The second electron miniband of a GaAs/AlGaAs superlattice with five layers in 23 nm

At zero in-plane momentum, an electron's envelope u(z) has H = −(d/dz) p (d/dz) + V, with p = (38.1/m) meV nm² for a relative mass m. These model layers repeat without end:

layer | material | d (nm) | V (meV) | m
1 | Al0.2Ga0.8As | 1.5 | 165 | 0.084
2 | GaAs | 8 | 0 | 0.067
3 | Al0.1Ga0.9As | 2 | 85 | 0.075
4 | Al0.2Ga0.8As | 3.5 | 165 | 0.084
5 | Al0.1Ga0.9As | 8 | 85 | 0.075

Enclose miniband 2 for all Bloch vectors, in meV.

All bounds are rounded outwards (lower ones down, upper ones up). Widths, gaps and percentages come from the printed bounds.

A free (Neumann) cut lets u jump, so it can only lower the levels. A hard (Dirichlet) one forces u = 0, and can only raise them. Neither leaves any dependence on the Bloch vector. Cutting all five interfaces leaves boxes with levels V + p(jπ/d)², from j = 0 if free and j = 1 if hard. Here p ≈ 453.6, 569, 508, 453.6, 508 and pπ²/d² ≈ 1990, 87.7, 1253, 365, 78.3. Rounded outwards, the free levels start 0, 85, 85 and the hard ones 88, 164, 351.

Cutting through the middles of layers 1 and 4 leaves two wells.

between layers | lowest free levels ≥ | lowest hard levels ≤
1 and 4 | 24.9, 105.9 | 43.1, 165.6
4 and 1 | 99.7, 163.9 | 130.7, 267.9

Sorted, these put miniband 2 in [99.7, 130.7] and miniband 3 above 105.9, which doesn't separate them.

Each level is certified by a count. A layer's solution with end values u and w gives ⟨H − E⟩ = a(u² + w²) − 2buw, where q = √(|E − V|/p), a = pq cot qd and b = pq/sin qd (hyperbolic if E < V). Adding these forms gives an exact Schur complement, a cyclic matrix in which neighbouring interfaces couple by −b (the last by +b if u is antiperiodic). So the levels below E number Σ ⌊qd/π⌋, over layers with E > V, plus that matrix's negative pivots (Wittrick–Williams).

By Floquet theory the bottom of miniband 2 is the second antiperiodic level. At E = 102.1, with p and q unrounded in the later columns:

layer | E − V | q | qd | a | b
1 | −62.9 | 0.3724 | 0.559 | 333.20 | 287.21
2 | 102.1 | 0.4237 | 3.390 | 950.65 | −980.71
3 | 17.1 | 0.1835 | 0.367 | 242.50 | 259.79
4 | −62.9 | 0.3724 | 1.303 | 195.81 | 99.06
5 | 17.1 | 0.1835 | 1.468 | 9.64 | 93.70

From the interface before layer 1, the diagonal is 342.84, 1283.85, 1193.15, 438.31, 205.45 and the corner entry 93.70. These rounded entries have pivots 343, 1043, 271, 189, 1.8, of the same signs as the exact ones, so the count is 1 + 0 = 1 and the bottom is above 102.1.

The top of miniband 2 is the second periodic level. At E = 110.6:

layer | E − V | q | qd | a | b
1 | −54.4 | 0.3463 | 0.519 | 329.10 | 289.20
2 | 110.6 | 0.4410 | 3.528 | 616.19 | −665.27
3 | 25.6 | 0.2245 | 0.449 | 236.70 | 262.74
4 | −54.4 | 0.3463 | 1.212 | 187.60 | 102.57
5 | 25.6 | 0.2245 | 1.796 | −26.11 | 116.99

From the interface before layer 1, the diagonal is 302.99, 945.29, 852.89, 424.30, 161.49 and the corner entry −116.99. These rounded entries have pivots 303, 669, 192, 64.0, −5.2, of the same signs as the exact ones, so the count is 1 + 1 = 2 and the top is below 110.6.

Bisecting on the same count gives the levels for each choice of cut:

cut at | bottom ≥ | top ≤ | excess over the last row's width | time
every interface | 85 | 164 | 845% | –
every barrier | 99.7 | 130.7 | 271% | 0.3 s
middle of layer 1 only | 101.3 | 120.8 | 133% | 74 ms on average
middle of layer 2 only | 35.6 | 115.0 | 850% | –
middle of layer 3 only | 99.6 | 113.7 | 69% | –
middle of layer 4 only | 102.08 | 110.56 | 1.4% | –
middle of layer 5 only | 101.6 | 120.4 | 125% | –
no cut | 102.16 | 110.52 | – | 57 ms

The free cut in layer 1 loses about 0.86 at the bottom. Adding γu² just after it and subtracting γu² just before it changes nothing in the uncut crystal, but makes the bound 101.96 at γ = −12, 102.16 at γ = −23 and 101.26 at γ = −46 meV nm. These γ are chosen from the uncut crystal's edge state, as about half, once and twice its p(du/dz)/u ≈ −23.2 there.

With no cut, the bottom is also at most 102.17 and the top at least 110.51, so the width lies in [8.34, 8.36]. Miniband 1 ends in [33.56, 33.57], so the gap below lies in [68.59, 68.61]. Miniband 3 starts in [125.34, 125.35], so the gap above lies in [14.82, 14.84].